Weighted cluster bounds for the mass-imbalanced Hubbard model on a two-dimensional net with hexagons, 8-rings and four sites per cell at n = 1/2

Spin-½ electrons move on an infinite two-dimensional lattice with sites A, B, C and D in each cell. Each cell's bonds, with the far end's cell offset in brackets, are of three types:
  α: A–B, A–D, B–C(1,1), C–D(1,1)
  β: A–C
  γ: C–A(0,1)
Coordination numbers are 4 for A and C, and 2 for B and D.

  H = Σ_bonds [−t↑ T↑_ij − t↓ T↓_ij] + Σ_sites U d_i,

with T↑_ij = c†_i↑ c_j↑ + h.c., T↓_ij = c†_i↓ c_j↓ + h.c., n_i = n_i↑ + n_i↓ and d_i = n_i↑ n_i↓. Here t↑ = 1, t↓ = 0.2 and U = 2. There are n = 1/2 electrons per site, or 2 per cell, with any magnetization, and e is the ground-state energy per site. How well do clusters of 2 to 8 sites bound e from below?

Bounds are rounded outwards (lower ones down, upper ones up), and levels are rounded down unless marked “about”; a tiny safety margin can shift even round values. Unless stated otherwise, gaps and percentages come from the printed numbers.

Single bonds. Sharing each site's terms equally among its bonds writes H as a sum of two-site operators h.
  α, 4 per cell (1 = A, 2 = B): h = −T↑_12 − 0.2 T↓_12 + 0.5 d_1 + d_2. With N = 0 to 4 electrons the lowest levels are 0, −1, −0.9058, 0.75 − 0.25√17 ≥ −0.2808 and 1.5.
  β, 1 per cell (1 = A, 2 = C): h = −T↑_12 − 0.2 T↓_12 + 0.5(d_1 + d_2). The levels are 0, −1, 0.25 − 0.05√601 ≥ −0.9758, −0.5 and 1.
  γ, 1 per cell (1 = C, 2 = A): the same h as β.
The minima add, so e ≥ [4 × (−1) − 1 − 1]/4 = −1.5000.

Upper bounds come from trial states. Uncorrelated sites, filled at random so as to minimize just the on-site terms, have energy 0. A Hartree–Fock state (local spins up to 0.25, a net spin of 0.25 per site) gives e ≤ −0.7402. Separate strips holding 11/12 of the bonds, in matrix-product states of bond dimension 50, give e ≤ −0.7174. A gap is the distance from a lower bound to −0.7402, relative to the energy 0.7402 gained over the uncorrelated sites.

Anderson's clusters. Averaging a ground state over the lattice's symmetries keeps its energy and gives equivalent terms equal means. The equivalent sites are A ~ C and B ~ D. So if a cluster operator h has the same total coefficient, for each type of term, as one cell of H − μ Σ n_i, then 4e − 2μ = ⟨h⟩, which is at least the lowest level λ of h over all sectors of particle number and Sᶻ. Each bound has its own best μ, and a cluster's means refer to a mixture of the lowest states of h with the right density. Several clusters (I, II, …) may share h, and then their λ add. In equal sharing, each of them counts once for every symmetric copy that it has per cell. The table gives the lower bound on e when each total is shared equally, and when the shares are optimized. Sites are named by position, so B10 is site B of cell (1,0).
row | sites | shape | bonds | largest sector | equal weights | optimized | gap | seconds
(a) | A00 B00 C00; A00 C00 A01 | path; path | 1α 1β; 1β 1γ | 9 | −1.2895 | −1.2793 | 73% | 0.2
(b) | A00 B00 C00; B00 C11 A12 | path; path | 1α 1β; 1α 1γ | 9 | −1.1364 | −1.1300 | 53% | 0.1
(c) | A00 B00 C00 A01 | path | 1α 1β 1γ | 36 | −1.2748 | −1.2748 | 72% | 0.1
(d) | A00 C00 A01 D11 | star | 1α 1β 1γ | 36 | −1.1039 | −1.0766 | 45% | 0.2
(e) | A00 B00 C00 A01 D11 | tree | 2α 1β 1γ | 100 | −1.0943 | −1.0659 | 44% | 0.4
(f) | B00 A11 C11 A12 D22 | star | 2α 1β 1γ | 100 | −0.8476 | −0.8134 | 9.9% | 0.4
(g) | A00 B00 C00 D00 A01 D11 | tree | 3α 1β 1γ | 400 | −0.9387 | −0.9259 | 25% | 1
(h) | A00 B00 A11 C11 A12 D22 | tree | 3α 1β 1γ | 400 | −0.9198 | −0.8094 | 9.3% | 2
(i) | A00 B00 C00 A01 A11 C11 D11 | 6-ring, one dangling site | 4α 2β 1γ | 1225 | −0.9668 | −0.9389 | 27% | 4
(j) | A00 B00 A11 C11 A12 A22 D22 | tree | 4α 1β 1γ | 1225 | −0.9615 | −0.8062 | 8.9% | 3
(k) | A00 B00 C00 A01 A11 C11 D11 A12 | 6-ring, two dangling sites | 4α 2β 2γ | 4900 | −0.9526 | −0.9389 | 27% | 18
With equal weights (c), (g), (h), (i), (j) and (k) each lose to some smaller cluster. Optimized, (f) with 5 sites beats every equal-weight row. At equal size, optimized (j) beats (i) despite having fewer bonds.

Number the sites as listed, from 1. Row (a) has bonds α 12, β 13 in I and β 12, γ 23 in II. Its optimized weights, at μ = −0.26, round to
  h on I = −0.8 T↓_12 − 0.18 T↓_13 − 4 T↑_12 − 0.79 T↑_13 + 1.52 d_1 + 1.07 d_3 + 4 d_2 + 0.59 n_1 + 0.01 n_3 + 0.52 n_2.
  h on II = −0.02 T↓_12 − 0.2 T↓_23 − 0.21 T↑_12 − T↑_23 + 0.08 d_1 + 0.72 d_2 + 0.61 d_3 − 0.02 n_2 − 0.06 n_3.
With 0, 1, 2, … electrons the lowest levels are about 0.00, −3.533, −3.536, −2.76, −1.62, 1.30, 8.83 on I; 0.00, −1.061, −1.064, −1.023, −0.93, −0.39, 1.25 on II. The proved minima give e ≥ [−3.5362 − 1.0640 − 0.26 × 2]/4 ≥ −1.2801. A separate certificate, not shown, has less rounded coefficients, and its own minima over all particle numbers give −1.2793.

Row (f) has bonds α 13 35, β 23, γ 34. Its optimized weights, at μ = 0.05, round to
  h = −0.8(T↓_13 + T↓_35)/2 − 0.2 T↓_23 − 0.2 T↓_34 − 4(T↑_13 + T↑_35)/2 − T↑_23 − T↑_34 + 0.02 d_2 + 3.97 d_3 + 0.01 d_4 + 4(d_1 + d_5)/2 − 0.1 n_3 − 0.1(n_1 + n_5)/2.
The levels are about 0.00, −3.23, −3.354, −3.353, −3.350, −3.344, −3.328, −2.60, −0.86, 1.48, 7.60. The proved minimum gives e ≥ [−3.3543 + 0.05 × 2]/4 ≥ −0.8136. A separate certificate with less rounded coefficients gives −0.8134.

Row (h) has bonds α 12 24 46, β 34, γ 45. Its optimized weights, at μ = −0.05, round to
  h = −0.17 T↓_12 − 0.35 T↓_24 − 0.28 T↓_46 − 0.2 T↓_34 − 0.2 T↓_45 − 0.11 T↑_12 − 2 T↑_24 − 1.89 T↑_46 − T↑_34 − T↑_45 + 0.45 d_3 + 3.1 d_4 + 0.45 d_5 + 2.31 d_2 + 1.69 d_6 + 0.06 n_1 − 0.02 n_3 + 0.09 n_4 − 0.03 n_5 + 0.12 n_2 − 0.02 n_6.
The levels are about 0.00, −3.03, −3.131, −3.138, −3.139, −3.125, −2.98, −2.62, −2.21, −1.29, 0.39, 2.71, 8.40. The proved minimum gives e ≥ [−3.1392 − 0.05 × 2]/4 = −0.8098. A separate certificate with less rounded coefficients gives −0.8094.

Row (j) has bonds α 12 24 47 67, β 34, γ 45. In its certificate, at μ = −0.06, h is the sum over rows of the coefficient times the average of the operators.
operators | equal share | mean at equal shares (uncertified) | optimized coefficient, rounded
T↑_ij on α bonds, total −4:
  T↑_12, T↑_67 | 1/2 | 0.93 | −0.21
  T↑_24, T↑_47 | 1/2 | 0.36 | −3.79
T↓_ij on α bonds, total −0.8:
  T↓_12, T↓_67 | 1/2 | 0.01 | −0.29
  T↓_24, T↓_47 | 1/2 | 0.10 | −0.51
d_i on A and C, total 4:
  d_1, d_6 | 2/5 | 0.0009 | 0.15
  d_3 | 1/5 | 0.02 | 0.42
  d_4 | 1/5 | 0.08 | 3.02
  d_5 | 1/5 | 0.02 | 0.41
n_i on A and C, total 0.12:
  n_1, n_6 | 2/5 | 0.54 | 0.07
  n_3 | 1/5 | 0.41 | 0
  n_4 | 1/5 | 0.69 | 0.05
  n_5 | 1/5 | 0.41 | 0
The terms that leave no choice add −T↑_34 − 0.2 T↓_34 − T↑_45 − 0.2 T↓_45 + 4(d_2 + d_7)/2 + 0.12(n_2 + n_7)/2.
The levels are about 0.00, −2.98, −3.065, −3.104, −3.105, −3.076, −3.05, −2.96, −2.71, −2.36, −1.96, −0.96, 0.84, 2.95, 8.48. The proved minimum gives e ≥ [−3.1051 − 0.06 × 2]/4 ≥ −0.8063. A separate certificate with less rounded coefficients gives −0.8062. Equal weights let ⟨T↑_12⟩ exceed ⟨T↑_24⟩ by 0.57, and the optimum brings both to about 0.62.

Reweighting (j) gains 0.1553, or 70% of its gap at equal weights. By the unrounded bounds of separate runs, reweighting only T↑_ij gives 85% of that gain, only d_i gives 7%, only n_i gives 6% and only T↓_ij gives 3%. Reweighting all but T↑_ij gives 8%, all but d_i gives 91%, all but n_i gives over 99% and all but T↓_ij gives over 99%.

The gap 0.0660 of (j) splits among the terms of H by the difference of their uncertified means:
term | coefficient per site | mean in the bound | in the best trial state | part of the gap
T↑_ij on α bonds | −1 | 0.61647 | 0.56824 | 0.0482
T↓_ij on α bonds | −0.2 | 0.08589 | 0.00000 | 0.0172
T↑_ij on β bonds | −0.25 | 0.33555 | 0.37169 | −0.0090
T↓_ij on β bonds | −0.05 | 0.28711 | 0.00000 | 0.0144
T↑_ij on γ bonds | −0.25 | 0.33555 | 0.31643 | 0.0048
T↓_ij on γ bonds | −0.05 | 0.28711 | 0.00000 | 0.0144
d_i on A and C | 1 | 0.01954 | 0.00000 | −0.0195
d_i on B and D | 1 | 0.00444 | 0.00000 | −0.0044
These approximate parts add up to 0.0661.

Result: −0.8062 ≤ e ≤ −0.7402, a gap of 8.9%. The lower bound comes from the separate certificate for row (j).